Exactly solvable pieces for the mixed-spin (5/2, 1) Heisenberg model on the two-sublattice diamond lattice

Spins 5/2 (A sites) and 1 (B sites) sit on the infinite diamond lattice. Its 3D cell has two sites (A, B), and B(1,0,0) is B shifted by (1,0,0) cells. Each cell's four bonds are equivalent, with J = 1: A–B, A–B(1,0,0), A–B(0,1,0), A–B(0,0,−1).
H = Σ J Sᵢ·Sⱼ counts each bond once, with ħ = 1. Bound the ground-state energy per site, e.

Decimal bounds are rounded outwards (lower ones down, upper ones up). Gaps and percentages come from the printed numbers.

Let c be the mean of ⟨S·S⟩ over the bonds. There are 2 bonds per site, so e = 2c. An operator inequality on a small piece, averaged over its symmetry copies, constrains c in any state. Minimizing e under such constraints gives a lower bound. A piece's sites are numbered as listed, and a sum of spins shares its letter with its quantum number.

Single bonds allow −7/2 ≤ c ≤ 5/2 for spins 1 and 5/2, so e ≥ −7, with the optimum c = −7/2.

Stars.
(a) On the four-arm star {B, A, A(−1,0,0), A(0,−1,0), A(0,0,1)}, K = S₂+S₃+S₄+S₅ and T = S₁+K give S₁·K = (1/2)T(T+1) − (1/2)K(K+1) − 1, with minimum −11 at (K, T) = (10, 9) (next −10 at (9, 8), then −9 at (8, 7)). Its four bonds give 4c ≥ −11, which the last optimum's −14 violates.
By (a), e = (1/2)(4c) ≥ −11/2, now at c = −11/4.

Trial states give upper bounds.
Put B down and A up in every cell. Then 4 of 4 bonds are antiparallel, so c = −5/2 and e ≤ −5.
On each antiparallel bond, with i up and j down, now apply exp(−2iθ SˣᵢSʸⱼ), and write s = sin θ, u = cos θ. These gates commute, and a partner of spin S shortens a site's mean spin by u^(2S). Summing 2S over a site's partners gives m = 8 (A) and 20 (B). With g = uᵐ⁻¹, a gated bond's ⟨S·S⟩ is multiplied by gᵢgⱼ + s(gᵢ + gⱼ):
  c = −(5/2)u²⁶ − (5/2)su⁷ − (5/2)su¹⁹
At s = 0.07, c ≈ −2.68439 and e ≤ −5.3687.

Each row keeps the pieces above it, except in the last column. Gaps run from the exact fractions above to the −5.3687 of the gated state, relative to its magnitude.
pieces added | inequalities kept for these pieces (the strongest for each left side) | e ≥ | gap | e ≥ from these and single bonds
single bonds | 2 | −7.0000 | 30% | −7.0000
stars | 1 | −5.5000 | 2.4% | −5.5000

So −5.5000 ≤ e ≤ −5.3687.